Temple's bound for H₅⁴⁺ as a piece of the face-centred cubic lattice

Nuclei 1–5, each of charge 1, are fixed at (0,1,1), (1,0,1), (2,1,1), (2,2,0) and (3,2,1), in units of 3/√2. An electron in ℝ³, at distances r₁, …, r₅ from them, has H = −½Δ − 1/r₁ − … − 1/r₅ in atomic units. We enclose its ground energy E from a trial function's mean ⟨H⟩ and variance σ².

Bounds are rounded outwards (lower ones down, upper ones up), and gaps come from the printed numbers. Each basis's ⟨H⟩ and Eckart's numerator are rounded up, and ρ and Eckart's denominator down.

The point group is C₁, and no two sites are equivalent. The distances, which the sums use unrounded, are
site | to 1 | to 2 | to 3 | to 4 | to 5 | others' charge/distance, summed | ⟨H⟩ in its 1s orbital
1 | 0 | 3 | 4.24 | 5.20 | 6.71 | 0.911 | −1.41
2 | 3 | 0 | 3 | 5.20 | 6 | 1.03 | −1.52
3 | 4.24 | 3 | 0 | 3 | 3 | 1.24 | −1.73
4 | 5.20 | 5.20 | 3 | 0 | 3 | 1.05 | −1.54
5 | 6.71 | 6 | 3 | 3 | 0 | 0.982 | −1.48

If ρ is at most the next level, then ⟨(H−E)(H−ρ)⟩ ≥ 0, so E ≥ ⟨H⟩ − σ²/(ρ − ⟨H⟩) once ⟨H⟩ < ρ. Birman–Schwinger with N Sturmian shells on each of the 5 sites and a bounded tail certifies these floors under the first three levels:
N | lowest | second | third | time
2 | −2.76 | −2.74 | −2.72 | 20 ms
4 | −1.92 | −1.80 | −1.71 | 50 ms
6 | −1.83 | −1.64 | −1.52 | 0.2 s
8 | −1.81 | −1.61 | −1.48 | 1.3 s
9 | −1.804 | −1.602 | −1.473 | 2.4 s
So take ρ = −1.61.

As a first trial function u, add up
e^(−0.8r₁²);
3e^(−0.8r₂²);
3e^(−0.1r₃²) + 10e^(−0.8r₃²);
4e^(−0.8r₄²);
3e^(−0.8r₅²).
With T = −½Δ and V = T − H, normalized u has ⟨T⟩ = 0.411, ⟨V⟩ = 2.126, ‖Tu‖² = 0.621, 2⟨Tu,Vu⟩ = 2.595 and ⟨V²⟩ = 5.300. So ⟨H⟩ is in [−1.715, −1.714] and σ² = ‖Hu‖² − ⟨H⟩² ≈ 0.621 − 2.595 + 5.300 − 2.941, from unrounded integrals, is at most 0.386, which gives E ≥ −1.715 − 0.386/0.104 ≥ −5.43.

Now give each site Gaussians with exponents 0.02×2.5ʲ, j = 0–31 for s, 1–10 for p, 1–6 for d and 2–4 for f; the interval integrals take 7.9 s. Temple uses the Ritz vector, and Lehmann's bound is Temple's maximized over the basis, which grows in j or in angular momentum, whichever gives the smaller σ². The split is the percentage of σ² within 0.12 of a site, from 0.12 to 1.2, and beyond 1.2 (uncertified).
basis | size | ⟨H⟩ | σ² ≤ | split | Temple | Lehmann | its gap/(−E)
s, j≤3 | 20 | −1.723 | 0.294 | 34/53/13 | −4.33 | −4.16 | 136%
s, j≤6 | 35 | −1.775 | 0.225 | 78/16/6 | −3.14 | −2.93 | 64%
s, j≤10 | 55 | −1.777 | 0.0641 | 65/13/22 | −2.17 | −2.13 | 20%
s, j≤15 | 80 | −1.777 | 0.0268 | 17/29/54 | −1.94 | −1.92 | 8.0%
sp, j≤15 | 230 | −1.7949 | 0.00665 | 61/11/28 | −1.831 | −1.830 | 2.0%
sp, j≤20 | 255 | −1.7949 | 0.00303 | 15/24/61 | −1.812 | −1.811 | 0.90%
spd, j≤20 | 405 | −1.79593 | 0.000635 | 66/11/23 | −1.7994 | −1.7991 | 0.18%
spd, j≤25 | 430 | −1.79593 | 0.000267 | 19/27/54 | −1.7974 | −1.7971 | 0.065%
spdf, j≤25 | 535 | −1.795976 | 8.09×10⁻⁵ | 58/19/23 | −1.79642 | −1.79633 | 0.020%
spdf, j≤31 | 565 | −1.795976 | 4.12×10⁻⁵ | 18/38/44 | −1.79620 | −1.79612 | 0.0080%
In the last row Temple's bound is 4.12×10⁻⁵/0.186 ≈ 0.00022 under ⟨H⟩, and beats the Sturmian floor −1.804.

Raising the top exponent from 4.9 to 191 divides σ² by 3.5 and lifts Temple's bound by 0.97, while the unrounded ⟨H⟩ moves by 0.002. A missing cusp costs variance in proportion to (charge × ψ)² at the site. The best ψ has |ψ| = 0.054 at {1}, |ψ| = 0.14 at {2}, |ψ| = 0.47 at {3}, |ψ| = 0.21 at {4} and |ψ| = 0.16 at {5}, which, counting every site, predicts shares of 1%, 6%, 71%, 14% and 8%; within 0.12 of the sites, the row s, j≤6 has 1%, 7%, 73%, 12% and 7% (rounded to total 100%).

Leaving out some of the 565 functions moves the two unrounded bounds as follows:
left out | ⟨H⟩ rises by | Lehmann falls by
j>10 | 7.7×10⁻⁶ | 0.19
exponents up to 0.05 | 2.8×10⁻⁷ | 5.4×10⁻⁶
p | 0.0014 | 0.021
d | 0.00070 | 0.0090
f | 3.9×10⁻⁵ | 0.00075
those on {1} | 0.00067 | 0.0014
those on {2} | 0.0036 | 0.0040
those on {3} | 0.048 | 0.38
those on {4} | 0.0089 | 0.014
those on {5} | 0.0047 | 0.0097

The second level's floor from N = 4, −1.80, is under E itself and can't serve as ρ. With ρ = −1.64 from N = 6, Temple's last gap would be 0.00026 in place of 0.00022. Lehmann's method with two levels under ρ = −1.48 gives E ≥ −1.79606. Its floor for the second level, with the second Ritz value, puts that level in [−1.58817, −1.58797], which is [0.20780, 0.20809] above E. By Eckart's inequality, at most (⟨H⟩ − E)/(ρ − E) ≤ 8.4×10⁻⁵/0.186 ≤ 0.00046 of the last Ritz vector's squared norm lies outside the true state. Altogether −1.79606 ≤ E ≤ −1.795976.